The vorticity at which a superconducting disc nucleates in a non-uniform field

The linearized Ginzburg–Landau operator H = (−i∇ − A)² acts on the continuum disc r < 1, with ∂ψ/∂r = −2ψ at r = 1. The field is B = 4r², plus a line of 0.5 flux quanta at the centre, where ψ vanishes, so A_φ = 0.5/r + r³. Which angular factor e^(imφ) has the lowest level E, and what is E?

Bounds are rounded outwards (lower ones down, upper ones up). Gaps come from the printed numbers.

The enclosed flux is Φ = 0.5 + r⁴ quanta, and sector m has the potential (m − Φ)²/r². Since 0.5 ≤ Φ ≤ 1.5, any m < 0 or m > 2 has a higher potential everywhere than the nearer of those two, and can't be lowest. Put x = r² and write the radial function as r^|m − 0.5| f(x). For f > 0 obeying the boundary conditions, a sector's lowest level lies within the range of Hf/f (Barta). When its numerator and denominator are expanded in x^j(1 − x)^(n − j), with n the larger degree, Hf/f is a weighted mean of the ratios of their coefficients. Numerical solutions suggest separating the sectors at 5.

m = 1: Hf = −4x f″ − 6f′ − (x − x³)f, with f′(1) = −(5/4)f(1).
  f = 11 − 9x + 2x², f′ = −9 + 4x,
  Hf/f = (54 − 51x + 9x² + 9x³ − 9x⁴ + 2x⁵)/(11 − 9x + 2x²).
The ratios are 54/11 ≈ 4.91, 219/46 ≈ 4.76, 345/76 ≈ 4.54, 270/62 ≈ 4.35, 102/25 ≈ 4.08, 14/4 ≈ 3.50, all below 5.

m = 0: Hf = −4x f″ − 6f′ + (x + x³)f, with f′(1) = −(5/4)f(1).
  f = 23 − 21x + 7x² − x³, f′ = −21 + 14x − 3x²,
  Hf/f = (126 − 117x + 21x² + 30x³ − 22x⁴ + 7x⁵ − x⁶)/(23 − 21x + 7x² − x³).
The ratios are 126/23 ≈ 5.48, 639/117 ≈ 5.46, 1326/247 ≈ 5.37, 1464/277 ≈ 5.29, 914/174 ≈ 5.25, 308/58 ≈ 5.31, 44/8 ≈ 5.50, all above 5.

m = 2: Hf = −4x f″ − 10f′ − (3x − x³)f, with f′(1) = −(7/4)f(1).
  f = 11 − 7x, f′ = −7,
  Hf/f = (70 − 33x + 21x² + 11x³ − 7x⁴)/(11 − 7x).
The ratios are 70/11 ≈ 6.36, 247/37 ≈ 6.68, 342/45 ≈ 7.60, 234/23 ≈ 10.17, 62/4 ≈ 15.50, all above 5.

So the ground state has m = 1. Polynomials fitted to flatten Hf/f about the numerical energies, checked exactly, for it and for m = 0, which lies about 0.917 higher:
degree | E ≥ | E ≤ | m = 0 level ≥ | ≤ | E's gap/splitting | seconds
3 | 4.442 | 4.488 | 5.362 | 5.392 | 0.050 | 0.007
4 | 4.4589 | 4.4689 | 5.375 | 5.386 | 0.011 | 0.01
6 | 4.4641189 | 4.4641262 | 5.381052 | 5.381119 | 8.0e-6 | 0.02

The candidate sectors' lowest levels are about 5.381 (m = 0), 4.464 (m = 1) and 9.361 (m = 2).

The lowest sector as B is scaled, with the flux line fixed:
factor | m | lower | upper
0.3 | 1 | 4.6076 | 4.6077
0.55 | 1 | 4.5339 | 4.5340
0.85 | 1 | 4.4784 | 4.4785
1 | 1 | 4.4641 | 4.4642
1.1 | 1 | 4.4595 | 4.4596
So E is lower at factor 0.55 than at 0.3, although the field is stronger.